Choosing N-representability conditions beyond P, Q and G: 7 electrons in 8 orbitals of the radical cation of iminoborane with its N–B–H3 angle at 115°

BH₂N⁺, the radical cation of iminoborane (SMILES B=N), with its N–B–H3 angle set to 115°. It lies in the xy plane. Bond lengths in Å: B–N 1.25; B–H3 1.18; N–H4 1.02. We keep 7 electrons in 8 localized ROHF/cc-pVDZ orbitals of the doublet, and freeze the other 6. Filled in the mean field: 1 = σ(N–H4), 2 = σ(B–H3), 3 = πz(B–N). Half filled: 4 = π(B–N). Empty: 5 = π*(B–N), 6 = πz*(B–N), 7 = σ*(N–H4), 8 = σ*(B–H3).

H = Σ h_pq E_pq + ½ Σ (pq|rs)(E_pq E_rs − δ_qr E_ps), where E_pq = a_p†a_q + b_p†b_q, and a and b annihilate up and down electrons. Our bounds are for this finite model, defined by these rounded integrals, with h_pq = h_qp, (pq|rs) = (qp|rs) = (rs|pq) and all others zero. Repulsion integrals under 15 were replaced by their mean field. All energies are in millihartree.
h11 = −3970, h22 = −2934, h33 = −3519, h44 = −3522, h55 = −2656, h66 = −2716, h77 = −2675, h88 = −2099, h12 = 6, h14 = −2, h15 = −39, h17 = −476, h24 = 213, h25 = 67, h28 = −129, h36 = 377, h45 = 344, h47 = 2, h48 = −45, h57 = 32, h58 = −2, h78 = −9
(11|11) = 794, (11|22) = 239, (11|33) = 524, (11|44) = 536, (11|55) = 338, (11|66) = 360, (11|77) = 682, (11|88) = 232, (22|22) = 624, (22|33) = 314, (22|44) = 319, (22|55) = 379, (22|66) = 405, (22|77) = 215, (22|88) = 593, (33|33) = 583, (33|44) = 536, (33|55) = 398, (33|66) = 438, (33|77) = 448, (33|88) = 304, (44|44) = 595, (44|55) = 422, (44|66) = 412, (44|77) = 458, (44|88) = 309, (55|55) = 507, (55|66) = 429, (55|77) = 294, (55|88) = 373, (66|66) = 464, (66|77) = 312, (66|88) = 391, (77|77) = 685, (77|88) = 209, (88|88) = 616
(13|13) = 42, (14|14) = 46, (15|15) = 20, (16|16) = 22, (17|17) = 159, (24|24) = 22, (25|25) = 30, (26|26) = 38, (28|28) = 138, (34|34) = 26, (36|36) = 104, (37|37) = 18, (45|45) = 91, (47|47) = 21, (56|56) = 27, (58|58) = 20, (68|68) = 29
(11|15) = 39, (11|17) = 76, (11|24) = −54, (11|28) = 18, (11|36) = −149, (11|45) = −136, (11|48) = 23, (11|57) = 16, (11|58) = −33, (22|17) = 34, (22|24) = 39, (22|25) = −52, (22|28) = −24, (22|36) = 58, (22|45) = 37, (33|17) = 121, (33|24) = −45, (33|28) = 41, (33|36) = −108, (33|45) = −85, (33|58) = −34, (44|17) = 127, (44|24) = −54, (44|28) = 36, (44|36) = −100, (44|45) = −107, (44|48) = 16, (44|58) = −36, (55|17) = 70, (55|25) = 18, (55|28) = 73, (55|36) = 15, (55|45) = 33, (66|17) = 75, (66|28) = 70, (77|15) = 31, (77|24) = −44, (77|36) = −121, (77|45) = −111, (77|48) = 18, (77|58) = −27, (88|17) = 33, (88|24) = 39, (88|25) = −42, (88|28) = −62, (88|36) = 57, (88|45) = 39
(13|16) = −28, (13|37) = 23, (13|67) = −17, (14|15) = −24, (14|47) = 26, (14|57) = −15, (16|37) = −16, (17|24) = −16, (17|36) = −49, (17|45) = −44, (23|26) = 15, (24|36) = 27, (24|45) = 29, (25|28) = 17, (26|68) = 30, (28|36) = 20, (28|45) = 21, (28|48) = 21, (36|45) = 76

How cheaply can we bound the energy E of the lowest doublet to within 0.7? The variational 2-RDM (two-electron reduced density matrix) lower bound, or bootstrap, is a semidefinite program. Its unknowns are the one- and two-body moments (expectation values), and it minimizes ⟨H⟩ under conditions that the true state meets. The moments that it finds, the minimizer, need not be those of any state. They can be taken real, and averaged over spin rotations and the changes of orbitals' signs that leave H unchanged. For an open shell, averaging over rotations makes the program smaller but the bound weaker. We start with the sum rules ⟨N⟩ = 7, ⟨E_pq N⟩ = 7⟨E_pq⟩ and ⟨S²⟩ = ¾, and with ⟨O†O⟩ ≥ 0 for every O that removes two electrons (the P condition), adds two (Q) or moves one (G). At each step we try further conditions, going on to larger ones, up to a limit, if none gains much. We shortlist them by their results, and from that list keep the cheapest that meets the target, or else the cheapest that gains at least nine tenths as much as the best.

For orbital 1, say, α1 = a1†a1, β1 = b1†b1, α1′ = 1 − α1, n1 = E11, m1 = 2 − n1, q1 = n1 − 1, S1 is its spin, and z1, s1 and d1 project on zero, single and double occupation. A configuration lists the number of electrons in each orbital. The upper bound comes from a trial state, here the lowest doublet eigenvector, at −15521.05. Its main configurations, with their weights rounded down, are 22210000 93.0%, 22101100 1.1%, 22010200 0.97%, 20210002 0.75%, 21211000 0.72%, 21220000 0.62%. Numbers are computed in floating point unless they are called proved. Proved bounds are rounded outwards. Unproved energies and gains can be off by 1 in their last digit, as we round them so that they add up. Working uses the printed numbers, an expectation value given without working uses the unrounded moments, and a 0 may be a small number rounded.

Step 1. P, Q and G give −15539.85, which leaves a gap of 18.80. We show a few of the moments, rounded, in units of 10⁻⁴. We mostly pick ones that differ a lot from the trial state's, or that a test below depends on.
moment | meaning | trial state | minimizer
d6 | πz*(B–N) doubly occupied | 117 | 201
m3 | holes in πz(B–N) | 416 | 2274
q4 | excess electrons in π(B–N) | −69 | 1492
z1 | σ(N–H4) empty | 67 | 116
m1n7 | holes in σ(N–H4) times electrons in σ*(N–H4) | 290 | 435
m3n7 | holes in πz(B–N) times electrons in σ*(N–H4) | 34 | 206
E53E64 | electrons from πz(B–N) to π*(B–N) and from π(B–N) to πz*(B–N) | 762 | 1476
Against the trial state, the minimizer changes the terms of H that move no electrons by +26.7. Among the others, it saves most on moving two electrons from πz(B–N) and π(B–N) to π*(B–N) and πz*(B–N) (−9.5), then a pair from π(B–N) to π*(B–N) (−5.9), then an electron from π(B–N) to π*(B–N) (−4.0).

To find the numbered tests, we scan thousands of simple inequalities at the minimizer, and pick a few that it breaks, favouring short ones with a large estimated gain. For contrast, we sometimes add one that it meets.

(1) X = α1′ + α3′ + β6 − α6 − α7 takes integer values, so X(X − 1) ≥ 0.
⟨½X(X − 1)⟩ = ⟨α6 + α7 + α1′α3′ − α1′α6 + α1′β6 − α1′α7 − α3′α6 + α3′β6 − α3′α7 − α6β6 + α6α7 − β6α7⟩ = 269 + 114 + 15 − 47 + 46 − 111 − 269 + 165 − 57 − 201 + 44 − 57 = −89, which is impossible. The trial state gives 6.2.

Erdahl's T1 condition is ⟨O†O + OO†⟩ ≥ 0 for any sum O of products of three annihilators. The three-body terms cancel.
(2) This tests the amplitude for moving two electrons from σ(N–H4) and πz*(B–N) to πz(B–N) and σ*(N–H4) with the T1 operators u = b1a3a7, v = a1b1a6 and w = a1a3b7, writing (u,v) for ⟨u†v + vu†⟩.
(u,u) = ⟨β1α3α7 + β1′α3′α7′⟩ = ⟨α7 + β1′α3′ − β1′α7 − α3′α7⟩ = 114 + 37 − 107 − 57 = −13, which is already impossible
(v,v) = ⟨α1β1α6 + α1′β1′α6′⟩ = ⟨α6 + α1′β1′ − α1′α6 − β1′α6⟩ = 269 + 116 − 47 − 46 = 292
(w,w) = ⟨α1α3β7 + α1′α3′β7′⟩ = ⟨β7 + α1′α3′ − α1′β7 − α3′β7⟩ = 114 + 15 − 107 − 46 = −24, which is already impossible
(u,v) = ⟨−a3†a7†a6a1⟩ = −104
(u,w) = ⟨−a1†b7†b1a7⟩ = −4
(v,w) = ⟨−a3†b7†b1a6⟩ = 42
For O = 3u + v − w, (O,O) = 9(−13) + 292 + (−24) + 6(−104) − 6(−4) − 2(42) = −533, which is impossible. The trial state gives 48.

(3) The spin of πz(B–N) can couple to σ(N–H4) only while that holds one electron, and S1·S3 is −¾ in a singlet and ¼ in a triplet. So S1·S3 ≥ −¾ s1.
⟨¾ s1 + S1·S3⟩ = ¾(10) + (−34) = −26.5, which is impossible. The trial state gives 24.9.

T2 is like T1, but for products of a creator followed by two annihilators. T2′ extends T2 by letting each of its two squares add its own single annihilators, on any of the same orbitals, to O. Braces limit O to some orbitals. Three sets in braces give the orbitals for each of O's three factors. Doublet or quartet limits O to that spin. We can ask that a few orbitals have a positive reduced density matrix, with only the electron numbers and spins that the other orbitals can complete. Its higher moments are new unknowns, shared with any other condition on those orbitals.
A condition's cost is its number of Lagrange multipliers: one for an equation or inequality, and r(r + 1)/2 for each spin block with r rows, which makes 6304 for P, Q and G. Its least eigenvalue is that of its matrix at the current minimizer, in the moments' units, with a row for each distinct product of operators. Its gain is the rise in the bound when we add it and solve again. A density matrix has a row for each allowed state. Higher moments are chosen to make the least eigenvalue as large as possible, even where kept conditions share them.
To search for good orbitals for a type of condition, we estimate the gains of many choices, solve with up to three of the most promising, and list the best. Other candidates may just take the orbitals of a numbered test. In all we solve with 18 conditions, and list 11.
condition | cost | least eigenvalue | gain
(1) alone | 1 | – | 0.46
(2) with any coefficients | 6 | −50 | 0.81
density matrix of {1,3} | 15 | −4.4 | 0.14
T1 on {1,7}{1,7}{3,6} | 39 | −54 | 1.03
(3) for every choice of orbitals | 56 | – | 0.41
T1 on {1,4,5,7} | 220 | −66 | 1.18
T2 on {1,7}†{1,3}{1,6,7} | 308 | −40 | 1.67
doublet T2 on {1,2,4,5,7}†{7}{1,4,7} | 325 | −44 | 0.97
T2′ on {1,7}†{1,7}{3,4,6} | 673 | −43 | 2.09
T1 on {1,3,4,5,7} | 875 | −71 | 2.66
density matrix of {1,3,6,7} | 944 | −1.3 | 4.05
We keep the density matrix of {1,3,6,7}, and the gap falls to 14.75.

Step 2.
moment | meaning | trial state | minimizer
m3 | holes in πz(B–N) | 416 | 1884
q4 | excess electrons in π(B–N) | −69 | 1136
m2n5 | holes in σ(B–H3) times electrons in π*(B–N) | 164 | 360
m3q4 | holes in πz(B–N) times excess electrons in π(B–N) | −91 | 1211
E53E64 | electrons from πz(B–N) to π*(B–N) and from π(B–N) to πz*(B–N) | 762 | 1432

(4) X = α4 + α5 + α8 − α2′ takes integer values, so X(X − 1) ≥ 0.
⟨½X(X − 1)⟩ = ⟨α2′ − α2′α4 − α2′α5 − α2′α8 + α4α5 + α4α8 + α5α8⟩ = 268 − 220 − 78 − 129 + 38 + 83 + 3 = −35, which is impossible. The trial state gives 6.5. Mixing in 35/41.5 ≈ 84% of the trial state would repair it, so alone it can close at most that much of the gap.

(5) This tests the spins and occupations of πz(B–N), π(B–N) and πz*(B–N) with the T1 operators u = a3b4a6, v = b3a4a6 and w = a3b3a5.
(u,u) = ⟨α3β4α6 + α3′β4′α6′⟩ = ⟨α3′ − α3′β4 − α3′α6 + β4α6⟩ = 942 − 824 − 264 + 177 = 31
(v,v) = ⟨β3α4α6 + β3′α4′α6′⟩ = ⟨β3′ − β3′α4 − β3′α6 + α4α6⟩ = 942 − 824 − 172 + 138 = 84
(w,w) = ⟨α3β3α5 + α3′β3′α5′⟩ = ⟨α5 + α3′β3′ − α3′α5 − β3′α5⟩ = 244 + 174 − 109 − 103 = 206
(u,v) = ⟨−a3†b4†b3a4⟩ = 101
(u,w) = ⟨a6†b4†b3a5⟩ = 18
(v,w) = ⟨−a4†a6†a5a3⟩ = 108
For O = 3u − 3v + w, (O,O) = 9(31) + 9(84) + 206 − 18(101) + 6(18) − 6(108) = −1117, which is impossible. The trial state gives 683.

We solve with 14 conditions, and list 10.
condition | cost | least eigenvalue | gain
(4) alone | 1 | – | 0.19
T1 on {3}{3,4}{5,6} | 24 | −59 | 0.29
doublet T2 on {2,8}†{3,6}{2,4,8} | 300 | −58 | 0.36
density matrices of {1,4,7}, {2,4,5} and {2,4,8} | 315 | −5.5 | 2.27
T1 on {2,4}{3,6,8}{2,4,5,8} | 686 | −81 | 2.13
T2 on {2,4,5}†{3,6}{2,4,5} | 837 | −88 | 1.02
T1 on {1,3,4,5,7} | 875 | −34 | 1.64
density matrix of {2,4,5,8} | 944 | −1.7 | 2.59
density matrix of {1,4,5,7} | 944 | −1.1 | 2.03
density matrix of {3,4,5,6} | 944 | −2.5 | 3.31
We keep the density matrix of {3,4,5,6}, and the gap falls to 11.44.

Step 3.
moment | meaning | trial state | minimizer
m3 | holes in πz(B–N) | 416 | 1001
q4 | excess electrons in π(B–N) | −69 | 384
z1 | σ(N–H4) empty | 67 | 99
m1n7 | holes in σ(N–H4) times electrons in σ*(N–H4) | 290 | 385
E42 | an electron from σ(B–H3) to π(B–N) | −892 | −1141

(6) X = α4 + α7 − α1′ takes integer values, so X(X − 1) ≥ 0.
⟨½X(X − 1)⟩ = ⟨α1′ − α1′α4 − α1′α7 + α4α7⟩ = 122 − 76 − 102 + 41 = −15, which is impossible. The trial state gives 4.5.

(7) This tests the amplitude for moving an electron from σ(N–H4) to σ*(N–H4) with the T2 operators u = b1†a1a7, v = b3†a1a6 and w = b4†a1a4.
(u,u) = ⟨α1β1′α7 + α1′β1α7′⟩ = ⟨α1′ − α1′β1′ − α1′α7 + β1′α7⟩ = 122 − 99 − 102 + 90 = 11
(v,v) = ⟨α1β3′α6 + α1′β3α6′⟩ = ⟨α1′ − α1′β3′ − α1′α6 + β3′α6⟩ = 122 − 18 − 10 + 141 = 235
(w,w) = ⟨α1α4β4′ + α1′α4′β4⟩ = ⟨α4 − α1′α4 + α1′β4 − α4β4⟩ = 5192 − 76 + 69 − 580 = 4605
(u,v) = ⟨−a7†b3†b1a6⟩ = −42
(u,w) = ⟨−a7†b4†b1a4⟩ = 304
(v,w) = ⟨−a6†b4†b3a4⟩ = −38
For O = 18u + 3v − w, (O,O) = 324(11) + 9(235) + 4605 + 108(−42) − 36(304) − 6(−38) = −4968, which is impossible. The trial state gives 2528. So alone it can close at most 4968/7496 ≈ 66% of the gap.

We solve with 12 conditions, and list 8.
condition | cost | least eigenvalue | gain
(7) alone | 1 | – | 0.40
(7) with any coefficients | 6 | −14 | 0.41
(6) for every choice of orbitals | 56 | – | 0.20
density matrices of {1,4,7}, {2,3,4}, {2,4,5} and {2,4,8} | 420 | −4.2 | 2.55
T2 on {2,4,8}†{3,6}{2,4,8} | 837 | −84 | 0.77
T1 on {1,4}{1,2,4,7}{1,5,7,8} | 885 | −47 | 1.53
density matrix of {1,4,5,7} | 944 | −1.1 | 2.37
doublet T2 on {1,2,4,7}†{1,7}{1,4,5} | 990 | −43 | 0.59
We keep the density matrices of {1,4,7}, {2,3,4}, {2,4,5} and {2,4,8}, and the gap falls to 8.89.

Step 4.
moment | meaning | trial state | minimizer
m3 | holes in πz(B–N) | 416 | 817
q4 | excess electrons in π(B–N) | −69 | 208
s4 | π(B–N) singly occupied | 9719 | 9428
E54 | an electron from π(B–N) to π*(B–N) | 559 | 691
E63 | an electron from πz(B–N) to πz*(B–N) | 442 | 421
Against the trial state, the minimizer changes the terms of H that move no electrons by +18.1. Among the others, it saves most on moving an electron from πz(B–N) to πz*(B–N) (−2.4), then an electron from π(B–N) to π*(B–N) (−2.4), then an electron from σ(B–H3) to π(B–N) (−2.3).

(8) The spin of σ(N–H4) can't pair fully with πz(B–N) and σ*(B–H3) at once. They have spin j ≤ 1, and its product with a spin ½ is at least −(j + 1)/2. So S1·(S3 + S8) ≥ −s1.
⟨s1 + S1·S3 + S1·S8⟩ = 63 + (−33) + (−9) = 21, so it holds. The trial state gives 38.

We solve with 21 conditions, and list 12. From a long list like this one we also drop some at random, but never the best of all.
condition | cost | least eigenvalue | gain
T2 on {1,2,4}†{7}{1,2,4} | 216 | −34 | 0.05
density matrices of {1,2,7}, {1,4,5}, {2,6,8} and {3,6,8} | 420 | −2.7 | 0.38
doublet T2 on {1,2,4,5,8}†{2,4}{3,6} | 820 | −57 | 0.25
density matrix of {2,3,4,6} | 944 | −1.1 | 1.25
quartet T2 on {1,5,6,7}†{1,4,5,6,7}{3,4,5,6,7} | 1830 | −17 | 0.16
T1 on {1,2}{1,3,4,7}{1,3,4,5,7,8} | 1987 | −34 | 0.59
T1 on {2,3,4,5,6,8} | 2695 | −57 | 1.34
T2′ on {1,4,5,7} | 2928 | −36 | 0.58
T2′ on {2,3,4,5,6,8}†{2,3,6,8}{2,3,6,8} | 6552 | −58 | 0.54
quartet T2 on {1,2,5,6,7,8}†{1,3,4,5,6,7,8}{2,3,4,5,6,7,8} | 14196 | −31 | 0.85
doublet T2 on {2,3,4,6,8}†{2,3,4,6,8}{2,3,4,5,6,8} | 15400 | −70 | 1.08
all of T1 | 15792 | −60 | 3.19
We keep all of T1, and the gap falls to 5.70.

Step 5.
moment | meaning | trial state | minimizer
m3 | holes in πz(B–N) | 416 | 922
q4 | excess electrons in π(B–N) | −69 | 361
s4 | π(B–N) singly occupied | 9719 | 9293
E42 | an electron from σ(B–H3) to π(B–N) | −892 | −1041
E54 | an electron from π(B–N) to π*(B–N) | 559 | 682

(9) W = S1·S3 − 3 S1·S2 vanishes unless σ(N–H4) has an unpaired electron. If only orbital 3 has one too, W ≥ −¾, and if only 2 has, W ≥ −¾. If both have, W is −½ in the quartet and ½ ± ½√13 in the doublets. So, rounding down, W ≥ −(11/8) s1.
⟨(11/8) s1 + S1·S3 − 3 S1·S2⟩ = (11/8)(55) + (−25) − 3(6) ≈ 33, so it holds. The trial state gives 57.

We solve with 7 conditions, and list 5.
condition | cost | least eigenvalue | gain
density matrix of {1,2,3} | 105 | 0.37 | 0.00
density matrices of {2,5,8}, {3,6,8}, {4,5,8} and {5,6,8} | 420 | −0.53 | 0.21
density matrix of {2,4,5,8} | 944 | −0.42 | 0.77
T1 on {1,2,3,4,5,6} | 2695 | 4.3 | 0.00
T2 on {2,3,4,5,6,8} | 27531 | −36 | 0.73
We keep the density matrix of {2,4,5,8}, and the gap falls to 4.93.

In one more step we solve with 1 condition, but the one that we would keep narrows the gap by only 2%. We stop without it.

These five additions cost 19044, and fall short of the target. Leaving out each addition in turn would lose 0.32, 1.66, 0.16, 2.90 and 0.77. For comparison, P, Q and G would leave 8.91 with all of T1 at a cost of 15792, or 1.47 with all of T2′ at a cost of 164856.

For the member of the multiplet with Sz = S, which S₊ annihilates, instead of the average over rotations, P, Q and G alone would cost 18200 and leave an energy gap of 11.70.

For the conditions that we kept, the Lagrange multipliers write H as a constant plus terms with nonnegative expectation values (a sum-of-squares certificate, too long to print). Rounding them and the trial state, checking in exact arithmetic and rounding the result outwards proves −15525.98 ≤ E ≤ −15521.04.
Evaluating the certificate in the trial state shows where the remaining gap is, rounded so as to add up: 0.30 in P, 0.03 in Q, 1.63 in G, 0.26 in the density matrix of {1,3,6,7}, 0.59 in the density matrix of {3,4,5,6}, 0.27 in the density matrices of {1,4,7}, {2,3,4}, {2,4,5} and {2,4,8}, 1.63 in all of T1 and 0.22 in the density matrix of {2,4,5,8}.